Bound states of a network with eight attractive vertices and four leads

The wires are AB, AC, BC, BE, CD, CF, DG, DM, EH, FI, GI, GJ, JK, JL, KN, LM, LN of length 1. Half-infinite leads start at I, J and L (two of them). A continuous ψ has the energy ∫ψ′² + Σαψ(vertex)², with α = −1 at G, K and M; α = −1/2 at A, C, E, F and I; α = 0 at D, H, J and L; α = 1 at B and N. Count the levels λ = −κ² below the continuum, and bound them.

Bounds on λ and κ are rounded outwards (lower ones down, upper ones up), and for the supersolution κ coth κℓ is rounded down and κ/sinh κℓ up. Percentages and factors come from the printed bounds, and are rounded up.

For given vertex values, named after the vertices, the least energy is approached with ψ linear on the wires and nearly constant on the leads:

3A²/2 + 4B² + 7C²/2 + 3D² + 3E²/2 + 3F²/2 + 2G² + H² + 3I²/2 + 3J² + K² + 3L² + M² + 3N² − 2AB − 2AC − 2BC − 2BE − 2CD − 2CF − 2DG − 2DM − 2EH − 2FI − 2GI − 2GJ − 2JK − 2JL − 2KN − 2LM − 2LN
= (H − E)² + (1/2)(E − 2B)² + (3/2)(A − 2B/3 − 2C/3)² + (4/3)(B − 5C/4)² + (3/4)(C − 4D/3 − 4F/3)² + (1/6)(F − 8D − 6I)² − (9/2)(I + 16D/9 + 2G/9)² + (47/9)(D + 7G/47 − 9M/47)² + (99/47)(G − 47J/99 + 7M/99)² + (K − J − N)² + (79/99)(M + 7J/79 − 99L/79)² + (120/79)(J − 3L/5 − 79N/120)² + (6/5)(L − 4N/3)² − (19/24)N².

With two negative squares, there are exactly two negative levels.

Cutting every wire at its midpoint lowers all levels, and forcing ψ = 0 at a vertex's neighbours raises the lowest. Either way, each attractive vertex is left at the centre of a star, whose κ solves one equation.

vertex | cut star | pinned star
A, E, F | κ[2 tanh(κ/2)] = 1/2, κ ≤ 0.723 | unbound: Σ1/ℓ = 2 ≥ 1/2
C | κ[4 tanh(κ/2)] = 1/2, κ ≤ 0.506 | unbound: Σ1/ℓ = 4 ≥ 1/2
G | κ[3 tanh(κ/2)] = 1, κ ≤ 0.84 | unbound: Σ1/ℓ = 3 ≥ 1
I | κ[1 + 2 tanh(κ/2)] = 1/2, κ ≤ 0.367 | unbound: Σ1/ℓ = 2 ≥ 1/2
K, M | κ[2 tanh(κ/2)] = 1, κ ≤ 1.044 | unbound: Σ1/ℓ = 2 ≥ 1

So λ₁ ≥ −1.09. No pinned star binds, though the network does.

For given vertex values, the least energy plus κ²∫ψ² is a quadratic form. Its matrix Q has the diagonal α + κ×(leads) + Σκ coth κℓ and the off-diagonals −κ/sinh κℓ. At κ = 0.5, (κ coth κℓ, κ/sinh κℓ) is (1.081, 0.960) for ℓ = 1. Rounded down and applied to (33, 22, 35, 40, 27, 44, 47, 24, 41, 28, 39, 23, 53, 19), Q gives

A: 1.662×33 − 0.960×(22 + 35) = 0.126
B: 4.243×22 − 0.960×(33 + 35 + 27) = 2.146
C: 3.824×35 − 0.960×(33 + 22 + 40 + 44) = 0.4
D: 3.243×40 − 0.960×(35 + 47 + 53) = 0.12
E: 1.662×27 − 0.960×(22 + 24) = 0.714
F: 1.662×44 − 0.960×(35 + 41) = 0.168
G: 2.243×47 − 0.960×(40 + 41 + 28) = 0.781
H: 1.081×24 − 0.960×27 = 0.024
I: 2.162×41 − 0.960×(44 + 47) = 1.282
J: 3.743×28 − 0.960×(47 + 39 + 23) = 0.164
K: 1.162×39 − 0.960×(28 + 19) = 0.198
L: 4.243×23 − 0.960×(28 + 53 + 19) = 1.589
M: 1.162×53 − 0.960×(40 + 23) = 1.106
N: 3.162×19 − 0.960×(39 + 23) = 0.558

Such a positive vector with no negative row (a supersolution) makes Q positive semidefinite, so λ₁ ≥ −0.25. In general Q has one negative pivot for each level below −κ². Take the pivots from A to N.

At κ = 0.485 they are 1.65, 3.67, 2.62, 2.88, 1.33, 1.24, 1.90, 0.371, 0.764, 2.84, 0.829, 3.75, 0.208, 0.038, and at 0.484 the negative one is N's −0.025, so −0.23523 ≤ λ₁ ≤ −0.23425.
At κ = 0.0979 they are 1.51, 3.35, 2.03, 2.52, 1.06, 0.839, 1.55, −0.040, 4.67, 2.71, 0.638, 2.62, 0.498, 0.00015, and at 0.0978 the negative ones are H's −0.040 and N's −0.00073, so −0.009585 ≤ λ₂ ≤ −0.009564.

Against those upper bounds, κ² of the deepest cut stars overstates the binding energies by at most a factor of 4.7 and a factor of 114, and the supersolution, with κ set just above the numerical ground state's, overstates the first by at most 6.8%.

With R the inverse of the zero-energy form's matrix, changing one α by −1/Rᵥᵥ makes that form singular, and a level passes through zero.

vertex | α | Rᵥᵥ | the count becomes
A | −1/2 | −74/19 | 1 for α ≥ −9/37 ≈ −0.243
B | 1 | −151/57 | 1 for α ≥ 208/151 ≈ 1.38
C | −1/2 | −124/57 | 1 for α ≥ −5/124 ≈ −0.0403
D | 0 | 9/38 | 3 for α < −38/9 ≈ −4.22
E | −1/2 | −490/57 | 1 for α ≥ −94/245 ≈ −0.384
F | −1/2 | −30/19 | 1 for α ≥ 2/15 ≈ 0.133
G | −1 | 9/38 | 3 for α < −47/9 ≈ −5.22
H | 0 | −433/57 | 1 for α ≥ 57/433 ≈ 0.132
I | −1/2 | 20/57 | 3 for α < −67/20 ≈ −3.35
J | 0 | −197/114 | 1 for α ≥ 114/197 ≈ 0.579
K | −1 | −647/114 | 1 for α ≥ −533/647 ≈ −0.824
L | 0 | −161/114 | 1 for α ≥ 114/161 ≈ 0.708
M | −1 | −31/57 | 1 for α ≥ 26/31 ≈ 0.839
N | 1 | −24/19 | 1 for α ≥ 43/24 ≈ 1.79